BC¹⁰⁺ at a bond length of 0.3: bounding the electron's mean position along the axis from both sides by a moment bootstrap

An electron moves around two fixed nuclei on the z axis: A, of charge 6, at z = −0.15, and B, of charge 5, at z = 0.15. Its distances are a from A and b from B. E is the ground-state energy. In atomic units, without the constant Coulomb energy between A and B,
  H = −∇²/2 + V, with V = −6/a − 5/b.
Take it as known from a trial state that E ≤ −36.5686. The trial state's other means are not bounds, however. The task is to bound the electron's mean position along the axis in the exact state, without a basis set.

The configurations are |a − b| ≤ 0.3 ≤ a + b. Let c = (a² + b² − 0.09)/(2ab), the cosine of the angle between the directions to A and B. The lowest state is unique and has no nodes, so it is a function of a and b. With Δ = ∇²,
  |∇a|² = 1, |∇b|² = 1, ∇a·∇b = c, Δa = 2/a, Δb = 2/b.
The quantity to bound is the mean of O = 5a²/3 − 5b²/3. In the trial state, which comes from a large variational calculation, this mean is about −0.034 (computed).

Let ψ be the lowest state, ⟨X⟩ the mean of X with weight |ψ|², and g = ∇ ln ψ. For any function f, ⟨f(H − E)⟩ = 0, which after integrating by parts reads
  ⟨f|g|²/2 + f(V − E) − Δf/4⟩ = 0.
For any vector field Y, integrating by parts gives
  ⟨Y·g + div Y/2⟩ = 0,
where div(h∇v) = ∇h·∇v + hΔv. Here Y and ∇f must stay bounded near the charges, have no jumps, and grow at most like a power, so that no boundary term is left. The bootstrap keeps a few of these identities, forgets that they come from a wave function, and allows any probability distribution of the configuration and of g that satisfies them. The bound is the most extreme mean of any allowed distribution. An identity that this distribution already satisfies can't improve it alone. One that it violates may not either, if other distributions tie with it. To prove a bound, add the identities with multipliers, so that f and Y become sums. Completing the square in g gives
  ⟨f(V − E) − Δf/4 + div Y/2 − |Y|²/(2f)⟩ ≤ 0, provided that f ≥ 0.
As f ≥ 0, this stays true with E raised to −36.5686. Call the function in these brackets U. Then if O + U ≥ C everywhere, ⟨O⟩ ≥ C, and if O − U ≤ C everywhere, ⟨O⟩ ≤ C. “Proved” means that this was verified rigorously for all configurations by Bernstein subdivision. Proved bounds are rounded outwards. Limits are for ε → 0⁺, and a vanishing probability can still add to a mean that is large there. The distributions are rounded, so they meet even the kept identities only to within about 3% of their terms.

Each round scans a list of 27 simple identities (26 for the upper bound) for single additions, taking each f with its matching Y. It also looks for groups, by adding all the identities up to some degree and, if they gain, dropping the least useful in turn. It sets aside additions that gain too little, are numerically doubtful, or would bring more than 6 new identities or 14 in all. Of the rest it keeps the one with the largest estimate of ln(old gap/new gap)/(n + 1), even if another has a better bound. Here n is the number of identities added, and the gap is to the trial state's mean of O. Any other additions shown are picked afterwards, and only if their bounds are worse and don't nearly tie. The tests on the distributions also come afterwards, and play no part in the choice.

First the lower bound. Start with (1), (2) and (3):
  (1) f = 1: ⟨|g|²⟩/2 − 6⟨1/a⟩ − 5⟨1/b⟩ − E = 0.
  (2) Y = ∇a: ⟨∇a·g⟩ + ⟨1/a⟩ = 0.
  (3) Y = ∇b: ⟨∇b·g⟩ + ⟨1/b⟩ = 0.
No bound is found with these alone, so the search first adds (4) and (5):
  (4) f = b: ⟨b|g|²⟩/2 − ⟨1/b⟩/2 − 5 − 6⟨b/a⟩ − E⟨b⟩ = 0.
  (5) Y = b∇a: ⟨b∇a·g⟩ + ⟨b/a⟩ + ⟨c⟩/2 = 0.
With f = 0.0015 + 0.063b and Y = (0.004 + 0.4b)∇a + 0.047∇b, ⟨O⟩ ≥ −0.167 is proved.
The allowed distribution with the smallest ⟨O⟩ is about this one (computed), which no wave function has:
  probability 0.69 at a = 0.147, b = 0.447 (on the axis, on the side of A), with g = −6.16∇a − 1.6∇b
  probability 0.31 at a = 0.283, b = 0.044 (on the side of B), with g = −5.06∇a − 11∇b

Round 1. Some of the candidate identities, tested on this distribution with E = −36.5686:
  (6) Y = a∇b: ⟨a∇b·g⟩ + ⟨a/b⟩ + ⟨c⟩/2 = 0.
    Here the left side is −1.61 + 2.22 + 0.30 ≈ 0.91.
  (7) f = a: ⟨a|g|²⟩/2 − ⟨1/a⟩/2 − 6 − 5⟨a/b⟩ − E⟨a⟩ = 0.
    Here the left side is 7.9 − 2.9 − 6.0 − 11.1 + 6.9 ≈ −5.2.
  (8) Y = a∇a: ⟨a∇a·g⟩ + 3/2 = 0.
    Here the left side is −0.92 + 1.50 ≈ 0.58.
  (9) Y = b∇b: ⟨b∇b·g⟩ + 3/2 = 0.
    Here the left side is −2.52 + 1.50 ≈ −1.02.
  (10) f = a²: ⟨a²|g|²⟩/2 − 3/2 − 5⟨a²/b⟩ − 6⟨a⟩ − E⟨a²⟩ = 0.
    Here the left side is 1.83 − 1.50 − 2.99 − 1.13 + 1.45 ≈ −2.34.
  (11) Y = a²∇a: ⟨a²∇a·g⟩ + 2⟨a⟩ = 0.
    Here the left side is −0.154 + 0.378 ≈ 0.224.
  (12) Y = a²∇b: ⟨a²∇b·g⟩ + ⟨a²/b⟩ + ⟨ac⟩ = 0.
    Here the left side is −0.349 + 0.598 + 0.073 ≈ 0.322.
Adding identities to those kept so far would give (computed):
  (6): ⟨O⟩ ≥ −0.139
  (6), (7) and (8): ⟨O⟩ ≥ −0.122
  (9): ⟨O⟩ ≥ −0.106
  (10), (11) and (12): ⟨O⟩ ≥ −0.159
Keep (9). With f = 0.015 + 0.0772b and Y = (0.023 + 0.7b)∇a + (0.14 − 0.17b)∇b, ⟨O⟩ ≥ −0.109 is proved.
The allowed distribution with the smallest ⟨O⟩ is about this one (computed), which no wave function has:
  probability 0.713 at a = 0.135, b = 0.331 (on the side of A), with g = −6.28∇a − 2.06∇b
  probability 0.28 at a = 0.286, b = 0.098 (on the side of B), with g = −4.06∇a − 5.47∇b
  probability 0.007 at a = 4, b = 4.3 (on the axis, on the side of A), with g = −8.74∇a + 1.7∇b

Round 2. Some of the candidate identities, tested on this distribution with E = −36.5686:
  (13) f = b²: ⟨b²|g|²⟩/2 − 3/2 − 6⟨b²/a⟩ − 5⟨b⟩ − E⟨b²⟩ = 0.
    Here the left side is 5.40 − 1.50 − 3.72 − 1.47 + 7.69 ≈ 6.40.
  (14) Y = b²∇a: ⟨b²∇a·g⟩ + ⟨b²/a⟩ + ⟨bc⟩ = 0.
    Here the left side is −1.48 + 0.62 + 0.13 ≈ −0.73.
  (15) Y = b²∇b: ⟨b²∇b·g⟩ + 2⟨b⟩ = 0.
    Here the left side is −1.29 + 0.59 ≈ −0.70.
  (7) as above.
    Here the left side is 5.23 − 3.13 − 6.00 − 5.57 + 7.47 ≈ −2.00.
  (8) as above.
    Here the left side is −1.22 + 1.50 ≈ 0.28.
  (6) as above.
    Here the left side is −1.10 + 1.11 + 0.16 ≈ 0.17.
  (16) f = ab: ⟨ab|g|²⟩/2 − ⟨a/b⟩/2 − ⟨b/a⟩/2 − 5⟨a⟩ − 6⟨b⟩ − ⟨c⟩/2 − E⟨ab⟩ = 0.
    Here the left side is 4.04 − 0.56 − 0.93 − 1.02 − 1.76 − 0.16 + 5.85 ≈ 5.46.
  (17) Y = ab∇a: ⟨ab∇a·g⟩ + 3⟨b⟩/2 + ⟨ac⟩/2 = 0.
    Here the left side is −1.11 + 0.44 + 0.04 ≈ −0.63.
  (10) as above.
    Here the left side is 3.67 − 1.50 − 1.50 − 1.23 + 5.41 ≈ 4.85.
Adding identities to those kept so far would give (computed):
  (13), (14) and (15): ⟨O⟩ ≥ −0.095
  (6), (7) and (8): ⟨O⟩ ≥ −0.101
  (10), (13), (14), (15), (16) and (17): ⟨O⟩ ≥ −0.054
  (8): ⟨O⟩ ≥ −0.101
  (6): ⟨O⟩ ≥ −0.103
Keep (10), (13), (14), (15), (16) and (17). Leaving one of them out would give, for example (computed):
  (10), (13), (14), (15) and (16) alone: ⟨O⟩ ≥ −0.064
  (13), (14), (15), (16) and (17) alone: ⟨O⟩ ≥ −0.059
With f = 0.03185 + 0.0593b − 0.012a² − 0.12ab + 0.138b² and Y = (0.082 + 0.77b − 0.8ab + 0.46b²)∇a + (0.1718 − 0.17b + 0.3b²)∇b, ⟨O⟩ ≥ −0.056 is proved.

Round 3. Adding identities to those kept so far would give (computed):
  (6): no gain (meaning under about 1% of what is left to gain)
  (7) and (8): ⟨O⟩ ≥ −0.0462
Keep (7) and (8). Leaving one of them out would give, for example (computed):
  (7) alone: no gain
  (8) alone: ⟨O⟩ ≥ −0.0535
With f = 0.0528 − 0.038a + 0.0565b − 0.015a² − 0.147ab + 0.18b² and Y = (0.1738 − 0.2a + 0.733b − 1.3ab + 0.9b²)∇a + (0.207 − 0.14b + 0.3b²)∇b, ⟨O⟩ ≥ −0.0467 is proved.

Now the upper bound. Start with (1), (2) and (3).
No bound is found with these alone, so the search first adds (6) and (7).
With f = 0.002 + 0.06a and Y = 0.058∇a + (0.001 + 0.34a)∇b, ⟨O⟩ ≤ 0.118 is proved.
The allowed distribution with the largest ⟨O⟩ is about this one (computed), which no wave function has:
  probability 0.55 at a = 0.46, b = 0.16 (on the axis, on the side of B), with g = −1.96∇a − 5.32∇b
  probability 0.45 at a = 0.064, b = 0.282 (on the side of A), with g = −9.93∇a − 3.9∇b

Round 1. Some of the candidate identities, tested on this distribution with E = −36.5686:
  (8) as above.
    Here the left side is −2.11 + 1.50 ≈ −0.61.
  (13) as above.
    Here the left side is 2.16 − 1.50 − 3.54 − 1.07 + 1.82 ≈ −2.13.
  (14) as above.
    Here the left side is −0.433 + 0.590 + 0.066 ≈ 0.223.
  (15) as above.
    Here the left side is −0.179 + 0.430 ≈ 0.251.
  (4) as above.
    Here the left side is 8.7 − 2.5 − 5.0 − 13.0 + 7.9 ≈ −3.9.
  (5) as above.
    Here the left side is −1.81 + 2.17 + 0.24 ≈ 0.60.
  (9) as above.
    Here the left side is −0.91 + 1.50 ≈ 0.59.
Adding identities to those kept so far would give (computed):
  (8): ⟨O⟩ ≤ 0.060
  (13), (14) and (15): no gain
  (4), (5) and (9): ⟨O⟩ ≤ 0.074
Keep (8). With f = 0.0164 + 0.0471a and Y = (0.15 − 0.2a)∇a + (0.015 + 0.46a)∇b, ⟨O⟩ ≤ 0.063 is proved.
The allowed distribution with the largest ⟨O⟩ is about this one (computed), which no wave function has:
  probability 0.5 at a = 0.113, b = 0.29 (on the side of A), with g = −5.86∇a − 3.08∇b
  probability 0.5 at a = 0.354, b = 0.144 (on the side of B), with g = −2.39∇a − 5.38∇b
  probability 0.034ε at a = 1/ε + 0.3, b = 1/ε (far away, on the axis, on the side of B), with g = 4.25∇a − 9.77∇b

Round 2. Some of the candidate identities, tested on this distribution with E = −36.5686:
  (13) as above.
    Here the left side tends to +∞.
  (15) as above.
    Here the left side tends to −∞.
  (16) as above.
    Here the left side tends to +∞.
  (18) Y = ab∇b: ⟨ab∇b·g⟩ + 3⟨a⟩/2 + ⟨bc⟩/2 = 0.
    Here the left side tends to −∞.
  (12) as above.
    Here the left side tends to −∞.
  (9) as above.
    Here the left side is −1.21 + 1.50 ≈ 0.29.
  (10) as above.
    Here the left side tends to +∞.
  (5) as above.
    Here the left side is −1.47 + 1.49 + 0.16 ≈ 0.18.
Adding identities to those kept so far would give (computed):
  (9): ⟨O⟩ ≤ 0.055
  (10), (12), (13), (15), (16) and (18): ⟨O⟩ ≤ −0.015
  (5): ⟨O⟩ ≤ 0.056
Keep (10), (12), (13), (15), (16) and (18). Leaving one of them out would give, for example (computed):
  (12), (13), (15), (16) and (18) alone: ⟨O⟩ ≤ 0.035
  (10), (13), (15), (16) and (18) alone: ⟨O⟩ ≤ 0.016
With f = 0.0449 + 0.049a + 0.17a² − 0.116ab − 0.042b² and Y = (0.2544 + 0.004a)∇a + (0.0821 + 0.56a + 1.2a² − 1.2ab − 0.07b²)∇b, ⟨O⟩ ≤ −0.014 is proved.
The allowed distribution with the largest ⟨O⟩ is about this one (computed), which no wave function has:
  probability 0.515 at a = 0.148, b = 0.264 (on the side of A), with g = −5.27∇a − 2.88∇b
  probability 0.35 at a = 0.386, b = 0.216 (on the side of B), with g = −3.3∇a − 4.82∇b
  probability 0.056 at a = 0.4, b = 0.7 (on the axis, on the side of A), with g = −6.63∇a − 3.31∇b
  probability 0.044 at a = 0.036, b = 0.336 (on the axis, on the side of A), with g = −6.25∇a − 2∇b
  probability 0.035 at a = 0.27, b = 0.03 (between A and B, on the side of B), with g = −3.67∇a − 4.47∇b

Round 3. Some of the candidate identities, tested on this distribution with E = −36.5686:
  (17) as above.
    Here the left side is −0.453 + 0.400 + 0.051 ≈ −0.002.
  (9) as above.
    Here the left side is −1.44 + 1.50 ≈ 0.06.
  (11) as above.
    Here the left side is −0.479 + 0.490 ≈ 0.011.
Adding identities to those kept so far would give (computed):
  (17): no gain
  (9): ⟨O⟩ ≤ −0.0154
  (11): ⟨O⟩ ≤ −0.0182
Keep (11). With f = 0.05965 + 0.0174a + 0.214a² − 0.15ab − 0.042b² and Y = (0.3236 − 0.28a + 0.4a²)∇a + (0.1026 + 0.687a + a² − 1.46ab − 0.07b²)∇b, ⟨O⟩ ≤ −0.0176 is proved.
One more round was tried, but did not end in a better proved bound.

Together, −0.0467 ≤ ⟨O⟩ ≤ −0.0176.